Contact forces on a line: energy bounds for AAAABBB with masses 4 : 1

Particles on a continuous line, at zero total momentum, have H = Σpᵢ²/2mᵢ − Σgᵢⱼ δ(xᵢ − xⱼ), with ħ = 1, masses m_A = 4 and m_B = 1, and couplings g_AA = 1, g_AB = 4 and g_BB = 3. Like particles are bosons. Bound the bottom E of the spectrum of AAAABBB, and test its stability.

Bounds given as decimals are rounded outwards (lower ones down, upper ones up), and decimal values of ε down. Percentages come from the printed numbers.

Pairs. If the kinetic energy is shared out as Σaᵢⱼpᵢⱼ², with pᵢⱼ conjugate to xᵢ − xⱼ, each attractive pair contributes at least −g²/4a. With μ the reduced mass, the naive a = 1/(12μ) drops the pairs' overall motion, and Hall and Post's a = (mᵢ + mⱼ)/(2μΣm) does not. Their optimized version also mixes spectators' momenta into each pᵢⱼ (particles are numbered alphabetically). Percentages are gaps to the best upper bound, relative to its size.
The attractive pairs AA, AB and BB get a = (1/24, 5/48, 1/6) and E ≥ 6 × (−6) + 12 × (−192/5) + 3 × (−27/2) = −5373/10 (130%), or a = (2/19, 25/152, 2/19) and E ≥ 6 × (−19/8) + 12 × (−608/25) + 3 × (−171/8) ≥ −370.3 (59%). With p₁₂ = (p₁ − p₂)/2, p₁₅ = (p₁ − p₅)/2 + (3/22)(p₂ + p₃ + p₄) + (1/6)(p₆ + p₇) and p₅₆ = (p₅ − p₆)/2, the shares can be a = (0.043207, 0.20618, 0.17793), rounded down, and E ≥ −305.5 (31%).

Orderings. Cut space into the orderings of the particles, and split each contact's g into shares y and y′ for the two orderings that meet there. In one ordering, give the particles numbers u that step up by y from left to right. Completing the squares |∂ᵢΨ + 2mᵢuᵢΨ|², with Σmu shifted to 0, absorbs those shares and leaves the energy ε = −2[Σmu² − (Σmu)²/Σm], so E ≥ min ε. One choice is y = g/2. Another is Barta's, 2mᵢuᵢ = −∂ᵢ ln ψ for ψ = exp(−Σκᵢⱼ|xᵢ − xⱼ|) with κ = μg, and then ε is ψ's local energy. Mirror images are counted together.
Here κ = 2 (AA), 16/5 (AB) and 3/2 (BB).
ordering | ε for y = g/2 | 2mu from ψ | its ε
AAAABBB | −2095/19 | −78/5, −58/5, −38/5, −18/5, 49/5, 64/5, 79/5 | −7771/25
AAABABB | −4979/19 | −78/5, −58/5, −38/5, 17/5, 14/5, 64/5, 79/5 | −6699/25
AAABBAB | −5861/19 | −78/5, −58/5, −38/5, 17/5, 32/5, 46/5, 79/5 | −5403/25
AAABBBA | −7093/19 | −78/5, −58/5, −38/5, 17/5, 32/5, 47/5, 78/5 | −3883/25
AABAABB | −5033/19 | −78/5, −58/5, −3, −6/5, 14/5, 64/5, 79/5 | −6491/25
AABABAB | −9326/19 | −78/5, −58/5, −3, −6/5, 32/5, 46/5, 79/5 | −1039/5
AABABBA | −10733/19 | −78/5, −58/5, −3, −6/5, 32/5, 47/5, 78/5 | −147
AABBAAB | −6545/19 | −78/5, −58/5, −3, 0, 26/5, 46/5, 79/5 | −4763/25
AABBABA | −11027/19 | −78/5, −58/5, −3, 0, 26/5, 47/5, 78/5 | −3243/25
AABBBAA | −461 | −78/5, −58/5, −3, 0, 3, 58/5, 78/5 | −2587/25
ABAAABB | −3845/19 | −78/5, −47/5, −26/5, −6/5, 14/5, 64/5, 79/5 | −7147/25
ABAABAB | −7301/19 | −78/5, −47/5, −26/5, −6/5, 32/5, 46/5, 79/5 | −5851/25
ABAABBA | −8519/19 | −78/5, −47/5, −26/5, −6/5, 32/5, 47/5, 78/5 | −4331/25
ABABAAB | −8651/19 | −78/5, −47/5, −26/5, 0, 26/5, 46/5, 79/5 | −5419/25
ABABABA | −704 | −78/5, −47/5, −26/5, 0, 26/5, 47/5, 78/5 | −3899/25
ABBAAAB | −5063/19 | −78/5, −47/5, −32/5, 6/5, 26/5, 46/5, 79/5 | −5851/25
BAAAABB | −1415/19 | −79/5, −46/5, −26/5, −6/5, 14/5, 64/5, 79/5 | −8667/25
BAAABAB | −4034/19 | −79/5, −46/5, −26/5, −6/5, 32/5, 46/5, 79/5 | −7371/25
BAABAAB | −245 | −79/5, −46/5, −26/5, 0, 26/5, 46/5, 79/5 | −6939/25
Halving is limited by ABABABA, where u = (0, 2, 4, 6, 8, 10, 12) and E ≥ −2[1036 − 114²/19] = −704 (201%). Barta's choice is limited by BAAAABB, and gives E ≥ −8667/25 (48%).

Best shares. Maximizing min ε, with y + y′ ≥ g at each contact, is a convex problem, whose solution is rounded here. The last column compares its multipliers with the orderings' probabilities in the best one-term trial state, each rounded so that they add up to 1.
ordering | y | ε | probability
AAAABBB | 0.5, 0.5, 0.5, 4.34, 1.5, 1.5 | −238.5 | 0.063 / 0.054
AAABABB | 0.5, 0.5, 2.42, −0.34, 4.57, 1.5 | −237.5 | 0.061 / 0.056
AAABBAB | 0.5, 0.5, 2.56, 1.5, −0.57, 4.88 | −238.2 | 0.048 / 0.052
AAABBBA | 0.5, 0.5, 2.68, 1.5, 1.5, −0.88 | −238.5 | 0.025 / 0.036
AABAABB | 0.5, 0.57, 1.58, 0.5, 4.69, 1.5 | −238.6 | 0.065 / 0.059
AABABAB | 0.5, 0.65, 1.44, 2.72, −0.69, 4.96 | −237.7 | 0.052 / 0.054
AABABBA | 0.5, 0.74, 1.32, 2.87, 1.5, −0.96 | −237.5 | 0.027 / 0.038
AABBAAB | 0.5, 0.76, 1.5, 1.28, 0.5, 5.07 | −238.0 | 0.047 / 0.053
AABBABA | 0.5, 0.85, 1.5, 1.13, 3.09, −1.07 | −238.8 | 0.026 / 0.037
AABBBAA | 0.5, 0.91, 1.5, 1.5, 0.91, 0.5 | −237.5 | 0.010 / 0.016
ABAAABB | −1.22, 3.43, 0.5, 0.5, 4.73, 1.5 | −238.2 | 0.075 / 0.067
ABAABAB | −1.19, 3.35, 0.5, 2.82, −0.73, 4.98 | −238.8 | 0.062 / 0.062
ABAABBA | −1.13, 3.26, 0.5, 2.97, 1.5, −0.98 | −237.9 | 0.033 / 0.044
ABABAAB | −1.15, 3.24, 0.91, 1.18, 0.5, 5.1 | −238.5 | 0.057 / 0.061
ABABABA | −1.1, 3.15, 1.03, 1.03, 3.15, −1.1 | −238.7 | 0.016 / 0.021
ABBAAAB | −1.03, 1.5, 3.09, 0.5, 0.5, 5.13 | −237.7 | 0.058 / 0.062
BAAAABB | 5.22, 0.5, 0.5, 0.5, 4.81, 1.5 | −238.2 | 0.121 / 0.096
BAAABAB | 5.19, 0.5, 0.5, 2.93, −0.81, 5.03 | −237.8 | 0.104 / 0.089
BAABAAB | 5.15, 0.5, 1.07, 1.07, 0.5, 5.15 | −238.4 | 0.050 / 0.043
So E ≥ −238.8, and with six decimals in y, E ≥ −238.2 (2.0%, 0.2 s).

Upper bounds. The state exp(−Σ c × gap between neighbours) is continuous if each rate c depends only on the two groups that the gap separates, and an ordering then has weight Π1/c, as does its mirror image.
Barta's ψ has c = 78/5 (A|AAABBB), 79/5 (B|AAAABB), 136/5 (AA|AABBB), 25 (AB|AAABB), 143/5 (BB|AAAAB), 174/5 (AAA|ABBB), 151/5 (AAB|AABB), 157/5 (ABB|AAAB) and 192/5 (BBB|AAAA), and the weighted mean of its ε gives E ≤ −221.8. Rates (20, 14, 32, 28, 26, 37, 35, 34, 35) give −232.3, and a sum of six such terms gives −233.6 (9.8 s).

Result. The same method bounds the fragments, whose energies are the break-up thresholds. For the whole cluster, −238.2 ≤ E ≤ −233.6. The thresholds obey E(AAABBB) ≥ −156.2, E(AAAABB) ≥ −139.2, E(AAABB) + E(AB) ≥ −94.2 and E(AABBB) + E(AA) ≥ −91.8, and the rest are no lower than the last, so AAAABBB is stable by at least 77.